Four electrons on a ring with a lattice of six wells

Four electrons (ħ = m = 1) move in the continuum on a ring of circumference 12, with −6 ≤ x ≤ 6, in the potential v(x) = −0.2 cos(πx). They have the softened Coulomb repulsion w(r) = 1/√(r² + 1) along the chord r = (12/π)|sin(πΔx/12)|. E is the lowest singlet without flux. What does a flux Φ of half a quantum do?

Bounds, including those on w and one-electron levels, are rounded outwards (lower ones down, upper ones up). Gaps come from the printed numbers.

The lowest one-electron levels are:
Φ | orbital | free wavenumber | energy to first order in v | certified at least
0 | 1 | 0 | 0 + 0 | −0.005
0 | 2, 3 | ±(1/6)π | 0.137 + 0 ± 0 | 0.132, 0.132
0 | 4, 5 | ±(1/3)π | 0.548 + 0 ± 0 | 0.541, 0.541
0 | 6, 7 | ±(1/2)π | 1.234 + 0 ± 0.100 | 1.132, 1.332
½ | 1, 2 | ±(1/12)π | 0.034 + 0 ± 0 | 0.030, 0.030
½ | 3, 4 | ±(1/4)π | 0.308 + 0 ± 0 | 0.303, 0.303
Dropping w gives E ≥ −2 × 0.005 + 2 × 0.132 = 0.254, and w ≥ w(12/π) ≥ 0.253 for each of six pairs raises that to 1.772.

A preliminary trial state gives E ≤ 2.58. Bazley's inequality w ≥ P[P(w + c)⁻¹P]⁻¹P − c holds for any projection P and shift c > 0. If P keeps the orbital products with energy under the cutoff 2.58 + 6c, all others stay at or above 2.58, and a finite matrix gives the bound. Projected singly, the pairs in the orbitals (1,1,2,2), even or odd under exchange, would trade means for harmonic means:
pair | number | ⟨w⟩ | 1/⟨1/(w + 0.15)⟩ − 0.15
(1,1) even | 1 | 0.450 | 0.387
(1,2) odd | 3 | 0.450 − 0.141 ≈ 0.309 | 0.297
(1,2) even | 1 | 0.450 + 0.141 ≈ 0.591 | 0.520
(2,2) even | 1 | 0.482 | 0.399
That configuration's mean energy is about 0.254 + 0.450 + 3 × 0.309 + 0.591 + 0.482 ≈ 2.704. The cutoff 3.48 keeps 264 singlets and gives 2.572.

Rayleigh–Ritz gives upper bounds, and gaps are relative to w's effect, 2.32.
c | cutoff | states | lower | upper | gap | time
0.15 | 3.48 | 264 | 2.5727 | 2.5748 | 0.091% | 0.17 s
0.5 | 5.58 | 659 | 2.57400 | 2.57447 | 0.020% | 0.49 s
1 | 8.58 | 1600 | 2.574331 | 2.574389 | 0.0025% | 2.7 s
So 2.574331 ≤ E ≤ 2.574389.

The same method encloses the other states.
state | bound without w | main orbitals and weight | lower | upper | minus E
lowest triplet at Φ = 0 | 0.254 | degenerate | 2.52665 | 2.52690 | [−0.047739, −0.047431]
lowest quintet at Φ = 0 | 0.800 | degenerate | 2.899074 | 2.899097 | [0.324685, 0.324766]
lowest singlet at Φ = ½ | 0.120 | degenerate | 2.437907 | 2.437965 | [−0.136482, −0.136366]
lowest triplet at Φ = ½ | 0.393 | degenerate | 2.64653 | 2.64684 | [0.072141, 0.072509]
lowest quintet at Φ = ½ | 0.666 | degenerate | 2.763257 | 2.763280 | [0.188868, 0.188949]
The flux lowers the ground state by between 0.088685 and 0.088993. The ground state is a triplet at Φ = 0 and a singlet at Φ = ½.

Other repulsions give:
w | ground state at Φ = 0 | at Φ = ½ | shift
0.1/√(r² + 1) | triplet [0.49100, 0.49103] | singlet [0.36063, 0.36066] | [−0.13040, −0.13034]
0.25/√(r² + 1) | triplet [0.83848, 0.83859] | singlet [0.71654, 0.71664] | [−0.12205, −0.12184]
0.5/√(r² + 1) | triplet [1.40920, 1.40964] | singlet [1.29986, 1.30010] | [−0.10978, −0.10910]
1.5/√(r² + 1) | triplet [3.61823, 3.61911] | singlet [3.54605, 3.54658] | [−0.07306, −0.07165]